Particular solutions in a notched heptagon

The vertices are A(0, 0), B(3, 3), C(4, 0), D(5, 4), E(4, 5), F(1, 5) and G(0, 2), anticlockwise. Enclose the lowest eigenvalues of the continuum −∇² with hard walls.

Bounds are rounded outwards (lower ones down, upper ones up), and the relative error ε is rounded up.

In polar coordinates about a corner, with θ = 0 on the next side and continuous across the polygon, write [ν] = J_ν(1.46r) sin νθ. If ν is a multiple of 180°/angle, this vanishes on both adjacent sides. The sum u of the terms below solves −∇²u = 1.46²u exactly, and is fitted to be small on the walls. Every fit starts from an accurate finite-element estimate of the level.

corner | angle | terms | r, θ at (2, 3.5) | value there
A | 45° | −0.41[4] | 4.031, 15.3° | −0.13293
B | 296.57° | 1.31[0.607] − 0.35[1.214] + 0.39[1.821] − 0.54[2.428] − 0.76[3.035] + 0.1[3.642] | 1.118, 225.0° | 0.88509
C | 32.47° | −0.75[5.543] | 4.031, 43.8° | 0.19478
D | 120.96° | 0.52[1.488] + 0.7[2.976] | 3.041, 54.5° | 0.09919
E | 135° | −0.6[4/3] − 1.56[8/3] | 2.500, 36.9° | −0.79755
F | 108.43° | 3.02[1.660] + 0.94[3.320] | 1.803, 52.1° | 1.56220
G | 161.57° | −0.59[1.114] + 0.89[2.228] − 1.17[3.342] | 2.500, 126.9° | −0.81178

side | u at its midpoint, corner by corner | proved bound on its size along the side
AB | −0.054 − 0.156 + 0.253 + 0.041 − 0.080 = 0.004 | 0.036
BC | 0.162 − 0.216 + 0.392 − 0.973 + 0.640 = 0.005 | 0.038
CD | 0.044 − 0.146 + 0.655 − 0.815 + 0.257 = −0.005 | 0.057
DE | 0.197 − 0.179 − 0.272 + 0.333 = 0.079 | 0.083
EF | 0.056 − 0.143 − 0.042 + 0.341 − 0.191 = 0.021 | 0.067
FG | −0.088 + 0.205 + 0.146 − 0.164 − 0.078 = 0.021 | 0.023
GA | −0.223 − 0.151 + 0.224 + 0.227 − 0.070 = 0.007 | 0.021

On the disc of radius 1.05 about (2, 3.5), the angular mean of u is 0.9990 J₀(1.46r), whose square integrates to 0.9990²π×1.05²(J₀² + J₁²), with J₀ = 0.4933 and J₁ = 0.5623 at the rim. So ‖u‖ ≥ 1.39. Then ε = (wall maximum)√area/‖u‖ ≤ 0.083√15/1.39 ≤ 0.24, and Moler–Payne puts a level between 1.46²/(1 ± ε), in [1.71, 2.81]. It is λ₁, since finite elements prove λ₂ ≥ 3.28. Longer sums, with the wavenumber refitted, give:

terms | relative error ε | lower | upper | time
24 | 0.062 | 2.05 | 2.33 | 0.4 s
32 | 0.0051 | 2.168 | 2.191 | 0.4 s
40 | 0.00062 | 2.1782 | 2.1810 | 0.5 s
48 | 9.6×10⁻⁵ | 2.17937 | 2.17979 | 0.7 s

With one corner left out and all 40 terms placed at the others, ε is useless without B (ν = 0.607), 0.037 without E (ν = 4/3), 0.018 without D (ν = 1.488), 0.017 without F (ν = 1.660), 0.012 without G (ν = 1.114), 0.0011 without A (ν = 4) and 0.00059 without C (ν = 5.543).

Higher levels are enclosed in the same way, and numbered by finite-element bounds on their neighbours.

level | the one before ≤ | the next ≥ | ε, 48 terms | enclosure
2 | 2.18 | 4.63 | 0.00026 | 3.3242 to 3.3260
3 | 3.33 | 6.20 | 0.00057 | 4.6879 to 4.6934
4 | 4.70 | 7.36 | 0.00083 | 6.290 to 6.302